An electron in a hexagonal nanocrystal with 19 facets

In nm, the crystal is cut out by z ≤ 5, x − z ≤ 5, x + z ≤ 6 and 2x − z ≤ 8, with their images under rotations by 60° about z. Bound the lowest eigenvalue λ of the continuum −∇² with hard walls, and the confinement energy 38.1λ/m meV for an effective mass of m = 0.04 electron masses.

Bounds are rounded outwards (lower ones down, upper ones up). Gaps, percentages and energies in meV come from the printed bounds.

facet | copies | corners | area | distance from (0, 0, 1/2) | copies×area/distance
z = 5 | 1 | (−1, −√3/3, 5), (0, −2√3/3, 5), (1, −√3/3, 5), (1, √3/3, 5), (0, 2√3/3, 5), (−1, √3/3, 5) | 2√3 | 9/2 | 4√3/9
x − z = 5 | 6 | (0, 0, −5), (3, √3, −2), (3, −√3, −2) | 3√6 | 11√2/4 | 72√3/11
x + z = 6 | 6 | (14/3, −14√3/9, 4/3), (14/3, 14√3/9, 4/3), (1, √3/3, 5), (1, −√3/3, 5) | 187√6/27 | 11√2/4 | 136√3/9
2x − z = 8 | 6 | (3, −√3, −2), (3, √3, −2), (14/3, 14√3/9, 4/3), (14/3, −14√3/9, 4/3) | 115√15/27 | 17√5/10 | 2300√3/153

The volume is 3√3 + 33√3 + 2057√3/27 + 1955√3/27 = 4984√3/27, and a ball of that volume has a lower level (Faber–Krahn), so λ ≥ 0.5484. A trial state that is constant on scaled copies of the surface gives λ ≤ π²Σ(area/distance)/(3×volume) ≈ π²×64.317/(3×319.72), at most 0.6619.

The section at height z has the area S = 50√3 + 20√3 z + 2√3 z² for −5 ≤ z ≤ −2, 32√3 + 8√3 z + √3 z²/2 for −2 ≤ z ≤ 4/3 and 72√3 − 24√3 z + 2√3 z² for 4/3 ≤ z ≤ 5. By Faber–Krahn in the plane it costs at least V = (2.4048255…)²π/S, so the lowest level of −f″ + Vf is a lower bound. With each slab's least V, integrate −f″ + Vf = 0.48f downwards from f(5) = 0:

down to z | largest S | V ≥ | −f′/f
4.5 | 7.794 | 2.33 | 2.30
4 | 13.86 | 1.31 | 1.29
3.5 | 21.65 | 0.839 | 0.902
3 | 31.18 | 0.582 | 0.658
2.5 | 42.44 | 0.428 | 0.475
2 | 55.43 | 0.327 | 0.320
1.5 | 70.148 | 0.259 | 0.179
1 | 75.44 | 0.240 | 0.052
0.5 | 70.148 | 0.259 | −0.059
0 | 62.57 | 0.290 | −0.161
−0.5 | 55.43 | 0.327 | −0.260
−1 | 48.71 | 0.372 | −0.361
−1.5 | 42.44 | 0.428 | −0.473
−2 | 36.59 | 0.496 | −0.609
−2.5 | 31.18 | 0.582 | −0.801
−3 | 21.65 | 0.839 | −1.02
−3.5 | 13.86 | 1.31 | −1.22
−4 | 7.794 | 2.33 | −0.890
−4.5 | 3.464 | 5.24 | 1.26
−5 | 0.8660 | 20.9 | 4.46

With no node, λ ≥ 0.48. Among states even under x → −x and y → −y, Liu's Crouzeix–Raviart bound (10449 faces) puts the first two levels above 0.535 and 1.02. Given the second, Lehmann–Goerisch turns each Ritz upper bound into a lower one, here with polynomials on 62 tetrahedra:

degree | functions | lower | upper | gap/upper | time
2 | 72 | 0.562 | 0.590 | 4.7% | 10 ms
3 | 254 | 0.5769 | 0.5784 | 0.26% | 20 ms
4 | 616 | 0.57763 | 0.57794 | 0.054% | 60 ms
6 | 2128 | 0.577793 | 0.577842 | 0.0085% | 0.4 s

With 0.577793 ≤ λ ≤ 0.577842, the energy is 550.347 to 550.395 meV, of which Faber–Krahn proves 95% and the slices 83%. The lowest level that is odd under x → −x lies in [1.16289, 1.16377], by the same method, so it is 557.25 to 558.15 meV higher.